Exactly solvable pieces for the SU(5) Heisenberg model on the triangle-decorated hexagonal close-packed lattice, J = (1, 1, 1, 1)

SU(5) spins, each with five colours, sit on the infinite hexagonal close-packed lattice with an extra site joined to both ends of every bond. Its 3D cell has 14 sites (A1, A2, B1 to B6, C1 to C6), and A1(1,0,0) is A1 shifted by (1,0,0) cells. Each cell's 36 bonds form four symmetry classes:
class 1, J₁ = 1: A1–A1(1,0,0), A1–A1(0,1,0), A1–A1(1,1,0), A2–A2(1,0,0), A2–A2(0,1,0), A2–A2(1,1,0) (original bonds, making sheets)
class 2, J₂ = 1: A1–B1, A1–B1(1,1,0), A1–B5, A1–B5(1,0,0), A1–B6, A1–B6(0,−1,0), A2–B2, A2–B2(0,−1,0), A2–B3, A2–B3(−1,0,0), A2–B4, A2–B4(−1,−1,0) (making sheets)
class 3, J₃ = 1: A1–A2, A1–A2(−1,0,0), A1–A2(0,1,0), A1–A2(0,0,−1), A1–A2(−1,0,−1), A1–A2(0,1,−1) (original bonds, making a connected net)
class 4, J₄ = 1: A1–C1(−1,0,−1), A1–C2, A1–C3(0,1,−1), A1–C4(0,0,−1), A1–C5(−1,0,0), A1–C6, A2–C1, A2–C2(0,−1,0), A2–C3, A2–C4, A2–C5, A2–C6 (making a connected net)
H = Σ J Pᵢⱼ counts each bond once, and Pᵢⱼ swaps two sites' colours. Bound the ground-state energy per site, e.

Decimal bounds are rounded outwards (lower ones down, upper ones up). Gaps and percentages come from the printed numbers.

Let pₖ be the mean of ⟨P⟩ over class k. The classes have 3/7, 6/7, 3/7 and 6/7 bonds per site, so e = (3/7)p₁ + (6/7)p₂ + (3/7)p₃ + (6/7)p₄. An operator inequality on a small piece, averaged over its symmetry copies, constrains p₁, p₂, p₃ and p₄ in any state. Minimizing e under such constraints gives a lower bound. A piece's sites are numbered as listed. The sum C of all swaps within a set equals Σ (column − row) over the boxes of its Young diagram, which has at most five rows, and subsets' diagrams combine by the Littlewood–Richardson rule. Diagrams are given by row lengths, in the order of the C terms.

Single bonds allow −1 ≤ p₁, p₂, p₃, p₄ ≤ 1, so e ≥ −18/7, with the optimum p = (−1, −1, −1, −1).

Stars.
(a) On the 18-arm star {A1, A2, B1, B5, B6, C2, C6, A2(−1,0,0), A2(0,1,0), A2(0,0,−1), B5(1,0,0), B6(0,−1,0), C4(0,0,−1), C5(−1,0,0), A2(−1,0,−1), A2(0,1,−1), B1(1,1,0), C1(−1,0,−1), C3(0,1,−1)}, the sum of the 18 swaps = C(1…19) − C(2…19) has minimum −4, at [5,5,4,4,1] [5,5,4,4] (C = 3, 7), [5³,3,1] [5³,3] (C = 5, 9), [6,4³,1] [6,4³] (C = 5, 9) and others, and next −3. Its six class-2, six class-3 and six class-4 bonds give 6p₂ + 6p₃ + 6p₄ ≥ −4, which the last optimum's −18 violates.
(b) The 18-arm star {A1, B1, B5, B6, C2, C6, A1(1,0,0), A1(−1,0,0), A1(0,1,0), A1(0,−1,0), B5(1,0,0), B6(0,−1,0), C4(0,0,−1), C5(−1,0,0), A1(1,1,0), A1(−1,−1,0), B1(1,1,0), C1(−1,0,−1), C3(0,1,−1)} has the levels of (a). Its six class-1, six class-2 and six class-4 bonds give 6p₁ + 6p₂ + 6p₄ ≥ −4, which the last optimum's −18 violates.
By (a) and (b), e = (1/14)(6p₂ + 6p₃ + 6p₄) + (1/14)(6p₁ + 6p₂ + 6p₄) ≥ −2/7 − 2/7 = −4/7, now at p = (0, 0, 0, −2/3).

Simplices gain nothing, as p = (0, 0, 0, −2/3) still satisfies all 5 inequalities kept for these pieces, which aren't listed here.

Complete multipartite pieces.
(c) On the complete bipartite graph of 2 + 5 sites {A1, A2, C6, A1(1,0,0), A1(0,−1,0), A2(−1,0,0), A2(0,1,0)}, P₁₃+P₁₄+P₁₅+P₁₆+P₁₇+P₂₃+P₂₄+P₂₅+P₂₆+P₂₇ = C(1…7) − C(3…7) − C(1,2) has minimum −6, at [2,2,1³] [2,2,1] [1,1] (C = −9, −2, −1) and [3,1⁴] [3,1,1] [1,1] (C = −7, 0, −1), and next −5, for example at [2,2,1³] [2,1³] [2] (C = −9, −5, 1). Its bonds 1–4, 1–5, 2–6, 2–7 (class 1), 1–6, 1–7, 2–4, 2–5 (class 3) and 1–3, 2–3 (class 4) give 4p₁ + 4p₃ + 2p₄ ≥ −6, which the last optimum's −4/3 satisfies.
They gain nothing, as p = (0, 0, 0, −2/3) still satisfies all 17 inequalities kept for these pieces. The others aren't listed here.

Pieces with weighted inner bonds gain nothing, as p = (0, 0, 0, −2/3) still satisfies all 97 inequalities kept for these pieces, which aren't listed here.

Trial states give upper bounds.
A group of n sites, antisymmetrized in n colours, has P = −1 inside. Between groups of n and m sites with s colours in common, ⟨P⟩ = s/(nm).
Colour {A1, B1, C6, C5(−1,0,0), C1(−1,0,−1)} with 1,2,3,4,5, {A2, B2, C3, B3(−1,0,0), B4(−1,−1,0)} with 1,2,3,4,5, {B5} with 1, {B6} with 1, {C2} with 1 and {C4} with 1, and repeat in every cell. Then p₁ = 1/5, p₂ = (4 × (−1) + 8 × 1/5)/12 = −1/5, p₃ = 1/5 and p₄ = (4 × (−1) + 8 × 1/5)/12 = −1/5, so e ≤ −6/35 < −0.1714.
Random colours have e = 18/35, and the trial state gains 24/35 on that.

Each row keeps the pieces above it, except in the last column. Gaps run from the exact fractions above to the −6/35 of the trial state, relative to that gain.
pieces added | inequalities kept for these pieces (the strongest for each left side) | e ≥ | gap | e ≥ from these and single bonds
single bonds | 8 | −2.5715 | 350% | −2.5715
stars | 15 | −0.5715 | 58% | −0.5715
simplices | 5 | −0.5715 | 58% | −2.5715
complete multipartite pieces | 17 | −0.5715 | 58% | −2.1429
pieces with weighted inner bonds | 97 | −0.5715 | 58% | −1.9286
The last column also rests on:
  −p₁ + 4p₂ ≥ −3, from weights 2 (1–2, 1–3) and −1 (2–3) on the triangle {B1, A1, A1(−1,−1,0)}
  −p₃ + 4p₄ ≥ −3, from weights 2 (1–2, 1–3) and −1 (2–3) on the triangle {C1, A2, A1(1,0,1)}
  8p₁ + 7p₃ + 4p₄ ≥ −11, from weights 2 (1–3, 1–4, 1–5, 1–6, 1–7, 2–3, 2–4, 2–5, 2–6, 2–7) and −1 (1–2) on the 7-site piece {A1, A2, C6, A1(1,0,0), A1(0,−1,0), A2(−1,0,0), A2(0,1,0)}
  for complete multipartite pieces, e = (6/7)p₂ + (9/14)p₄ + (3/28)(4p₁ + 4p₃ + 2p₄) ≥ −6/7 − 9/14 − 9/14 = −15/7
  for pieces with weighted inner bonds, e = (3/14)(−p₁ + 4p₂) + (15/112)(−p₃ + 4p₄) + (9/112)(8p₁ + 7p₃ + 4p₄) ≥ −9/14 − 45/112 − 99/112 = −27/14
Of the inequalities kept in all rows together, 128 aren't printed above, as no bound in the table needs them.

So −0.5715 ≤ e ≤ −0.1714. The trial state leaves slack 14/5 in (a) and 14/5 in (b). Multiplied by 1/14 and 1/14, that is 50% and 50% of the gap of 2/5.

With unweighted pieces alone, the bound depends on the number of colours as follows:
colours | inequalities that decide | e ≥
2 | p₃ + 2p₄ ≥ 0 (triangle); p₁ + 2p₂ ≥ 0 (triangle) | 0
3 | 6p₂ + 6p₃ + 6p₄ ≥ −2 (18-arm star); 6p₁ + 6p₂ + 6p₄ ≥ −2 (18-arm star) | −2/7
4 | 6p₂ + 6p₃ + 6p₄ ≥ −3 (18-arm star); 6p₁ + 6p₂ + 6p₄ ≥ −3 (18-arm star) | −3/7
5 | 6p₂ + 6p₃ + 6p₄ ≥ −4 (18-arm star); 6p₁ + 6p₂ + 6p₄ ≥ −4 (18-arm star) | −4/7
6 | 6p₂ + 6p₃ + 6p₄ ≥ −5 (18-arm star); 6p₁ + 6p₂ + 6p₄ ≥ −5 (18-arm star) | −5/7
8 | 6p₂ + 6p₃ + 6p₄ ≥ −7 (18-arm star); 6p₁ + 6p₂ + 6p₄ ≥ −7 (18-arm star) | −1